Testing the textbook uncertainty estimate for a Coulomb-plus-linear potential in three dimensions

(a) A particle in three dimensions has H = −∇² + V with V = r/2 − 1/r (ħ²/2m = 1). E₀ is its lowest energy with angular momentum ℓ = 1. The kinetic energy here is at least (25/4)/⟨r²⟩. Let C be the minimum over s > 0 of F = 25/(4s²) + V(s). Prove or refute the claim E₀ ≥ C.
(b) As in (a), with V = 4r − 1/r.

Bounds, including those on C, are rounded outwards (lower ones down, upper ones up). Gaps and percentages come from the rounded numbers as printed.

(a) Writing ψ = rYf(r), with Y a spherical harmonic, makes f a radial function in 5 dimensions, with ∇²f = f″ + 4f′/r and weight r⁴.

Jensen's inequality would settle it if V were convex in r², but r/2 and −1/r are concave in it. Here F = s/2 − 1/s + 25/(4s²), and
  s²(F − 11/6) = s³/2 − 11s²/6 − s + 25/4 = (s − 8/3)²(s/2 + 13/18) + (1/9)(s − 19/6)² ≥ 0
while F(8/3) = 4/3 − 3/8 + 225/256 = 1411/768 < 1.838. So C is at most that, and at least 11/6 > 1.833.

The state f = e^(−a²r²/2) has ⟨rⁿ⁺²⟩/⟨rⁿ⟩ = (n + 5)/(2a²) and ⟨r⟩ = 8/(3√π·a), and kinetic energy 5a²/2. So ⟨H⟩ = 5a²/2 + 4/(3√π·a) − 4a/(3√π), which has a minimum near a = 0.587, and a = 3/5 gives E₀ ≤ 9/10 + 20/(9√π) − 4/(5√π) = 9/10 + 64/(45√π) < 1.703. That is less than C, so the claim is false.

A valid lower bound. For real W(r), integrating ‖f′ + Wf‖² by parts gives H = A†A + U, with A = d/dr + W and U = V + div W − W², where div W = W′ + 4W/r (it is enough to treat f that vanish near r = 0). As A†A ≥ 0, E₀ ≥ inf U, and a number lies under U if the difference can be written with no negative term. With W = a, U = r/2 − a² + (4a − 1)/r, and inf U is largest near a = 0.886. For W = 1,
  div W = 4/r and W² = 1
  U = r/2 − 1 + 3/r
  r(U − 71/49) = r²/2 − 120r/49 + 3 = (1/2)(r − 120/49)² + 3/2401 ≥ 0
so E₀ ≥ 71/49 > 1.448.

So 1.448 ≤ E₀ ≤ 1.703, a gap of 29% of the kinetic energy (0.866). Numerically (uncertified) E₀ ≈ 1.6872. On the same scale the lower bound misses it by 28%, and the upper by 1.8%. C ≈ 1.8370 lies above the numerical E₀ by 17% of that scale.

(b) Jensen's inequality would settle it if V were convex in r², but 4r and −1/r are concave in it. Here F = 4s − 1/s + 25/(4s²), and
  s²(F − 129/16) = 4s³ − 129s²/16 − s + 25/4 = (s − 11/8)²(4s + 1) + (31/16)(s − 3/2)² ≥ 0
while F(4/3) = 16/3 − 3/4 + 225/64 = 1555/192 < 8.099. So C is at most that, and at least 129/16 > 8.062.

The state f = e^(−a²r²/2) has ⟨rⁿ⁺²⟩/⟨rⁿ⟩ = (n + 5)/(2a²) and ⟨r⟩ = 8/(3√π·a), and kinetic energy 5a²/2. So ⟨H⟩ = 5a²/2 + 32/(3√π·a) − 4a/(3√π), which has a minimum near a = 1.12, and a = 7/6 gives E₀ ≤ 245/72 + 64/(7√π) − 14/(9√π) < 7.684. That is less than C, so the claim is false.

A valid lower bound. With W = a, U = 4r − a² + (4a − 1)/r, and inf U is largest near a = 1.68. For W = 2,
  div W = 8/r and W² = 4
  U = 4r − 4 + 7/r
  r(U − 13/2) = 4r² − 21r/2 + 7 = 4(r − 21/16)² + 7/64 ≥ 0
so E₀ ≥ 13/2 = 6.5.

So 6.500 ≤ E₀ ≤ 7.684, a gap of 38% of the kinetic energy (3.12). Numerically (uncertified) E₀ ≈ 7.6338. On the same scale the lower bound misses it by 36%, and the upper by 1.6%. C ≈ 8.0744 lies above the numerical E₀ by 14% of that scale.